LiHe₃⁸⁺ as a rectangle, lowest π state: a lower bound from the local energy, built term by term

An electron moves around these fixed nuclei, with positions (x, y, z) in bohr:
  1: charge 3 at (0.53, 0.38, 0)
  2: charge 2 at (0.53, −0.82, 0)
  3: charge 2 at (−1.15, 0.38, 0)
  4: charge 2 at (−1.15, −0.82, 0)
E is the lowest level that is odd in z. In atomic units, without the constant repulsion between the nuclei, H = −∇²/2 + V, where V is the sum over the nuclei of −(charge)/(distance from the nucleus). The lowest such state is χ = z times a positive function, as it has no nodes beyond those that its symmetry forces. Since ∇²χ = 0, ∇²(χf) = χΔf, where Δf = ∇²f + 2∇χ·∇f/χ.
A variational calculation with many Gaussians gives E ≈ −4.658 (computed). The task is to prove a lower bound without a basis set.

Terms that are alike share a coefficient, and are written as sums:
  Σ is over all the nuclei
  Σ_A is over nucleus 1
  Σ_B is over nucleus 2
  Σ_C is over nucleus 3
  Σ_D is over nucleus 4
  Σ_K is over the pair (1, 2), 1.2 apart
  Σ_L is over the pair (3, 4), 1.2 apart
  Σ_M is over the pair (1, 3), 1.7 apart
  Σ_N is over the pair (2, 4), 1.7 apart
  Σ_O is over the pair (1, 4), 2.1 apart
  Σ_P is over the pair (2, 3), 2.1 apart
Inside a sum, a is the electron's distance from the first nucleus and b from the second. So |∇a| = 1 and Δa = 4/a, and c = ∇a·∇b is the cosine of the angle between the directions to the two nuclei. Also r² = x² + y² + z².

The local energy of φ = χ exp(−S) is
  W = Hφ/φ = V + ΔS/2 − |∇S|²/2.
For any state ψ of this symmetry, integration by parts gives ⟨ψ|H − W|ψ⟩ = ∫|∇ψ − ψ∇φ/φ|²/2 ≥ 0, so E ≥ inf W (Barta's inequality). Here S must be finite inside the region. It may have cusps, but no kink across a surface, which would add a delta function to W. W is concave in the coefficients of S, so optimizing them is a convex problem with one constraint for each configuration, and only a few constraints are active. Adding a multiple of f to S changes W at the rate Δf/2 − ∇S·∇f. It can raise the best bound by at most its coefficient times the sum of these rates, weighted by the active constraints' Lagrange multipliers. Limits are for ε → 0⁺. Where W diverges, the constraint is that its leading coefficient is not negative, and the rates are those of that coefficient. The rates use the printed coefficients. Multipliers and optimized values are only computed. The multipliers add up to 1, apart from those where W diverges, and negligible ones are left out. “Proved” means that W ≥ the bound was verified for all configurations by interval arithmetic on boxes, with 1/r as a coordinate far away, and with each pole bounded through its coefficient. Proved bounds are rounded down, and the gaps and their percentages come from the bounds and E as printed.

Start with S = α Σ_A(a) + β Σ_B(a) + γ Σ_C(a) + δ Σ_D(a), a product of orbitals on all the nuclei. W's poles at the nuclei must not be negative, so α ≥ 3/2, β ≥ 1, γ ≥ 1 and δ ≥ 1. But far away all the ∇a are parallel, so |∇S|² tends to at least 81/4, and the best bound is only −81/8. S needs each cusp only near its own nucleus.

Each new term comes from a scan of simple ones, with additive constants sized from the variational calculation. Every candidate in turn is added, with all the coefficients roughly optimized, and one is picked by how close its bound comes to the computed E, with a penalty for a long formula. The other candidates shown are sampled afterwards, favouring those that gain, but leaving out any that beat it or nearly tie. Pairs of the candidates shown are tried too, though some may be skipped. A pair is kept only if it looks clearly better than those tried that include the term picked and have no tiny coefficient. The search also tries dropping a term that it added earlier, or changing any additive constant in it. These tries are reported only when they are adopted.

Round 1. About 440 candidates are tried for a term ηf, including these:
  f = Σ_B(1/(0.3 + a²)), Δf = Σ_B(8a²/(0.3 + a²)³ − 10/(0.3 + a²)²).
  f = Σ_N((a − b)²/(a + b)²), Δf = Σ_N(8(a − b)/(a(a + b)²) − 8(a − b)/(b(a + b)²) + 4(1 − c)/(a + b)² − 8(a − b)²/(a(a + b)³) − 8(a − b)²/(b(a + b)³) + 12(1 + c)(a − b)²/(a + b)⁴).
  f = Σ_C(ln(3 + a²)), Δf = Σ_C(10/(3 + a²) − 4a²/(3 + a²)²).
  f = ln(2 Σ_A(exp(−0.8a)) + Σ_B(exp(−0.8a)) + Σ_C(exp(−0.8a)) + Σ_D(exp(−0.8a))).
  f = Σ_P(ln(a + b)), Δf = Σ_P(4/(a(a + b)) + 4/(b(a + b)) − 2(1 + c)/(a + b)²).
  f = Σ_P(ab/(0.3 + a + b)), Δf = Σ_P(4a/(b(0.3 + a + b)) + 4b/(a(0.3 + a + b)) + 2c/(0.3 + a + b) − 2a(3 + c)/(0.3 + a + b)² − 2b(3 + c)/(0.3 + a + b)² + 4ab(1 + c)/(0.3 + a + b)³).
  f = Σ_N(ln(a + b)), Δf = Σ_N(4/(a(a + b)) + 4/(b(a + b)) − 2(1 + c)/(a + b)²).
With all the coefficients optimized again:
  f | best η | bound
  Σ_B(1/(0.3 + a²)) | no gain (meaning under about 1% of what is left to gain)
  Σ_N((a − b)²/(a + b)²) | −0.98 | −7.37
  Σ_C(ln(3 + a²)) | no gain
  ln(2 Σ_A(exp(−0.8a)) + Σ_B(exp(−0.8a)) + Σ_C(exp(−0.8a)) + Σ_D(exp(−0.8a))) | −2.5 | −4.75
  Σ_P(ln(a + b)) | 0.79 | −8.20
  Σ_P(ab/(0.3 + a + b)) | 2.9 | −5.12
  Σ_N(ln(a + b)) | 0.73 | −8.48
Keep ln(2 Σ_A(exp(−0.8a)) + Σ_B(exp(−0.8a)) + Σ_C(exp(−0.8a)) + Σ_D(exp(−0.8a))), so that S = α Σ_A(a) + β Σ_B(a) + γ Σ_C(a) + δ Σ_D(a) + η ln(2 Σ_A(exp(−0.8a)) + Σ_B(exp(−0.8a)) + Σ_C(exp(−0.8a)) + Σ_D(exp(−0.8a))).
With η = −2.5, δ = 0.08, γ = 0.14, β = 0.2 and α = 0.19, E ≥ −4.755 is proved, which leaves a gap of 0.097 to the computed E.
At the optimum, the active constraints are:
  (1) (0.09, −0.28, 0.96), 1.2 from nuclei 1 and 2: multiplier 0.79
  (2) (0.92, 0.75, 0), 0.54 from nucleus 1: multiplier 0.11
  (3) (−1.7, 0.5, 0), 0.56 from nucleus 3: multiplier 0.09
  (4) (−1.6, −0.9, 0), 0.46 from nucleus 4: multiplier 0.01

Round 2. About 400 candidates are tried for a term ζf, including these:
  f = Σ_K((a − b)²), Δf = Σ_K(20 − 8a/b − 8b/a − 4c).
  f = √(3 + r²), Δf = 5/√(3 + r²) − r²/((3 + r²)√(3 + r²)).
  f = Σ_M(ln(a + b)), Δf = Σ_M(4/(a(a + b)) + 4/(b(a + b)) − 2(1 + c)/(a + b)²).
  f = Σ_D(ln(0.3 + a²)), Δf = Σ_D(10/(0.3 + a²) − 4a²/(0.3 + a²)²).
With all the coefficients optimized again:
  f | rates at (1), (2), (3), (4) | weighted sum | best ζ | bound
  Σ_K((a − b)²) | 0.93, −4.3, 0.050, 0.015 | 0.27 | no gain
  √(3 + r²) | 0.25, −0.28, −0.80, −0.83 | 0.086 | 0.70 | −4.706
  Σ_M(ln(a + b)) | −0.16, −0.20, −0.31, −0.58 | −0.18 | −0.18 | −4.724
  Σ_D(ln(0.3 + a²)) | −0.013, −1.4, −0.70, 4.1 | −0.19 | −0.093 | −4.741
Keep √(3 + r²), so that S = α Σ_A(a) + β Σ_B(a) + γ Σ_C(a) + δ Σ_D(a) + η ln(2 Σ_A(exp(−0.8a)) + Σ_B(exp(−0.8a)) + Σ_C(exp(−0.8a)) + Σ_D(exp(−0.8a))) + ζ√(3 + r²).
With ζ = 0.7, η = −3.07, δ = −0.01, γ = −0.07, β = −0.014 and α = −0.225, E ≥ −4.708 is proved, which leaves a gap of 0.050.
At the optimum, the active constraints are:
  (1) (−1.3, 0.1, 1.1), 1.1 from nucleus 3: multiplier 0.49
  (2) (0.27, −0.27, 0.73), 0.95 from nucleus 2: multiplier 0.48
  (3) (0.7, 0.5, 0), 0.21 from nucleus 1: multiplier 0.03

Round 3. About 400 candidates are tried for a term κf, including these:
  f = Σ_B(ln(1 + a²)), Δf = Σ_B(10/(1 + a²) − 4a²/(1 + a²)²).
  f = Σ_D(a²/(3 + a)), Δf = Σ_D(10/(3 + a) − 8a/(3 + a)² + 2a²/(3 + a)³).
  f = Σ_P((a − b)⁴), Δf = Σ_P(16(a − b)³/a − 16(a − b)³/b + 24(1 − c)(a − b)²).
  f = Σ_B(1/(3 + a²)), Δf = Σ_B(8a²/(3 + a²)³ − 10/(3 + a²)²).
  f = Σ_K((a − b)²/(a + b)²), Δf = Σ_K(8(a − b)/(a(a + b)²) − 8(a − b)/(b(a + b)²) + 4(1 − c)/(a + b)² − 8(a − b)²/(a(a + b)³) − 8(a − b)²/(b(a + b)³) + 12(1 + c)(a − b)²/(a + b)⁴).
  f = ln(Σ_A(exp(−0.8a)) + Σ_B(exp(−0.8a)) + Σ_C(exp(−0.8a)) + 0.1 Σ_D(exp(−0.8a))).
One more from the sample is left out, because its weighted sum of rates is unreliable.
With all the coefficients optimized again:
  f | rates at (1), (2), (3) | weighted sum | best κ | bound
  Σ_B(ln(1 + a²)) | −0.89, 1.1, −0.28 | 0.084 | 0.063 | −4.702
  Σ_D(a²/(3 + a)) | −0.095, 0.34, −0.91 | 0.089 | 0.19 | −4.690
  Σ_P((a − b)⁴) | 2.8, 6.4, 2.3 | 4.5 | 0.00019 | −4.705
  Σ_B(1/(3 + a²)) | 0.093, −0.14, 0.043 | −0.020 | −0.30 | −4.702
  Σ_K((a − b)²/(a + b)²) | 0.015, 0.37, −9.5 | −0.10 | no gain
  ln(Σ_A(exp(−0.8a)) + Σ_B(exp(−0.8a)) + Σ_C(exp(−0.8a)) + 0.1 Σ_D(exp(−0.8a))) | 0.51, −0.38, −3.2 | −0.029 | −0.45 | −4.700
Keep Σ_D(a²/(3 + a)), so that S = α Σ_A(a) + β Σ_B(a) + γ Σ_C(a) + δ Σ_D(a) + η ln(2 Σ_A(exp(−0.8a)) + Σ_B(exp(−0.8a)) + Σ_C(exp(−0.8a)) + Σ_D(exp(−0.8a))) + ζ√(3 + r²) + κ Σ_D(a²/(3 + a)).
With κ = 0.2, ζ = 0.64, η = −3.02, δ = −0.12, γ = −0.06, β = 0.004 and α = −0.185, E ≥ −4.692 is proved, which leaves a gap of 0.034.
At the optimum, the active constraints are:
  (1) (0.5, −0.5, 1.1), 1.1 from nucleus 2: multiplier 0.38
  (2) (−0.2, −0.2, 0.4), 1.0 from nuclei 1 and 2: multiplier 0.33
  (3) (−1.9, 0.9, 0), 0.91 from nucleus 3: multiplier 0.21
  (4) (0.94, 0.54, 0), 0.44 from nucleus 1: multiplier 0.08

Round 4. About 390 candidates are tried for a term νf, including these:
  f = Σ_M((a − b)²/(a + b)²), Δf = Σ_M(8(a − b)/(a(a + b)²) − 8(a − b)/(b(a + b)²) + 4(1 − c)/(a + b)² − 8(a − b)²/(a(a + b)³) − 8(a − b)²/(b(a + b)³) + 12(1 + c)(a − b)²/(a + b)⁴).
  f = Σ_L(1/(a + b)), Δf = Σ_L(−4/(a(a + b)²) − 4/(b(a + b)²) + 4(1 + c)/(a + b)³).
  f = Σ_O(1/(1 + ab)), Δf = Σ_O(−4a/(b(1 + ab)²) − 4b/(a(1 + ab)²) − 2c/(1 + ab)² + 2a²/(1 + ab)³ + 2b²/(1 + ab)³ + 4abc/(1 + ab)³).
  f = Σ_O(1/(a² + b²)), Δf = Σ_O(−20/(a² + b²)² + 8a²/(a² + b²)³ + 8b²/(a² + b²)³ + 16abc/(a² + b²)³).
  f = y/√(1 + r²), Δf = 3r²y/((1 + r²)²√(1 + r²)) − 7y/((1 + r²)√(1 + r²)).
  f = Σ_L((a − b)²), Δf = Σ_L(20 − 8a/b − 8b/a − 4c).
  f = y/(3 + r²), Δf = 8r²y/(3 + r²)³ − 14y/(3 + r²)².
With all the coefficients optimized again:
  f | rates at (1), (2), (3), (4) | weighted sum | best ν | bound
  Σ_M((a − b)²/(a + b)²) | 0.091, 0.50, 0.15, −1.3 | 0.13 | 0.0069 | −4.690
  Σ_L(1/(a + b)) | 0.122, −0.369, 0.362, 0.172 | 0.014 | no gain
  Σ_O(1/(1 + ab)) | 0.23, −0.44, 0.24, −0.37 | −0.037 | no gain
  Σ_O(1/(a² + b²)) | 0.18, −1.2, 0.17, 0.23 | −0.27 | −0.023 | −4.688
  y/√(1 + r²) | 0.32, 0.59, −0.42, −0.82 | 0.16 | 0.10 | −4.681
  Σ_L((a − b)²) | 0.23, 1.0, −1.2, −0.052 | 0.16 | 0.011 | −4.689
  y/(3 + r²) | 0.12, 0.18, −0.10, −0.30 | 0.06 | 0.30 | −4.684
Keep y/√(1 + r²), so that S = α Σ_A(a) + β Σ_B(a) + γ Σ_C(a) + δ Σ_D(a) + η ln(2 Σ_A(exp(−0.8a)) + Σ_B(exp(−0.8a)) + Σ_C(exp(−0.8a)) + Σ_D(exp(−0.8a))) + ζ√(3 + r²) + κ Σ_D(a²/(3 + a)) + νy/√(1 + r²).
With ν = 0.1, κ = 0.18, ζ = 0.74, η = −3.1, δ = −0.18, γ = −0.037, β = −0.058 and α = −0.218, E ≥ −4.683 is proved, which leaves a gap of 0.025.
At the optimum, the active constraints are:
  (1) (−0.9, −0.1, 1.2), 1.3 from nucleus 3: multiplier 0.28
  (2) (1.4, −0.9, 0), 0.87 from nucleus 2: multiplier 0.27
  (3) (−0.05, 0.11, 0.43), 0.77 from nucleus 1: multiplier 0.23
  (4) (−0.8, −0.3, 0.7), 0.94 from nucleus 4: multiplier 0.16
  (5) (0.9, 0.7, 0), 0.49 from nucleus 1: multiplier 0.04
  (6) (0.1, −0.3, 1.7), 1.8 from nucleus 2: multiplier 0.02

Round 5. About 380 candidates are tried for a term τf, including these:
  f = ln(Σ(exp(−2a))), for which, with m for the sum, ∇m = Σ((−2 exp(−2a))∇a), Δm = Σ((4 − 8/a) exp(−2a)) and Δf = Δm/m − |∇m|²/m².
  f = Σ_L(ln(3 + (a − b)²)), Δf = Σ_L(8(a − b)/(a(3 + (a − b)²)) − 8(a − b)/(b(3 + (a − b)²)) + 4(1 − c)/(3 + (a − b)²) + 8(a − b)²(c − 1)/(3 + (a − b)²)²).
  f = Σ_O(a/(1 + b)), Δf = Σ_O(4/(a(1 + b)) − 4a/(b(1 + b)²) − 2c/(1 + b)² + 2a/(1 + b)³).
  f = Σ_N(b/(3 + a)), Δf = Σ_N(4/(b(3 + a)) − 4b/(a(3 + a)²) − 2c/(3 + a)² + 2b/(3 + a)³).
  f = ln(Σ_A(exp(−2a)) + Σ_B(exp(−2a)) + Σ_C(exp(−2a)) + 30 Σ_D(exp(−2a))).
With all the coefficients optimized again:
  f | rates at (1), (2), (3), (4), (5), (6) | weighted sum | best τ | bound
  ln(Σ(exp(−2a))) | 1.21, 0.635, −1.46, −0.795, −2.42, 2.53 | 0.0011 | no gain
  Σ_L(ln(3 + (a − b)²)) | 0.25, −0.0067, 0.14, 0.46, −0.11, 0.096 | 0.17 | 0.042 | −4.6767
  Σ_O(a/(1 + b)) | −0.17, −0.078, 0.68, −0.33, 0.46, −0.16 | 0.050 | 0.033 | −4.6804
  Σ_N(b/(3 + a)) | 0.0018, −0.39, 0.22, 0.30, −0.28, −0.11 | −0.020 | −0.22 | −4.6781
  ln(Σ_A(exp(−2a)) + Σ_B(exp(−2a)) + Σ_C(exp(−2a)) + 30 Σ_D(exp(−2a))) | 0.42, 1.6, −1.8, −2.6, −0.78, 2.1 | −0.27 | −0.0072 | −4.6803
Keep Σ_L(ln(3 + (a − b)²)), so that S = α Σ_A(a) + β Σ_B(a) + γ Σ_C(a) + δ Σ_D(a) + η ln(2 Σ_A(exp(−0.8a)) + Σ_B(exp(−0.8a)) + Σ_C(exp(−0.8a)) + Σ_D(exp(−0.8a))) + ζ√(3 + r²) + κ Σ_D(a²/(3 + a)) + νy/√(1 + r²) + τ Σ_L(ln(3 + (a − b)²)).
With τ = 0.04, ν = 0.09, κ = 0.17, ζ = 0.7, η = −3.05, δ = −0.171, γ = −0.026, β = −0.041 and α = −0.189, E ≥ −4.6776 is proved, which leaves a gap of 0.020.

In all, S = −0.189 Σ_A(a) − 0.041 Σ_B(a) − 0.026 Σ_C(a) − 0.171 Σ_D(a) − 3.05 ln(2 Σ_A(exp(−0.8a)) + Σ_B(exp(−0.8a)) + Σ_C(exp(−0.8a)) + Σ_D(exp(−0.8a))) + 0.7√(3 + r²) + 0.17 Σ_D(a²/(3 + a)) + 0.09y/√(1 + r²) + 0.04 Σ_L(ln(3 + (a − b)²))
gives E ≥ −4.6776. The gap is 0.42% of the binding energy, −E.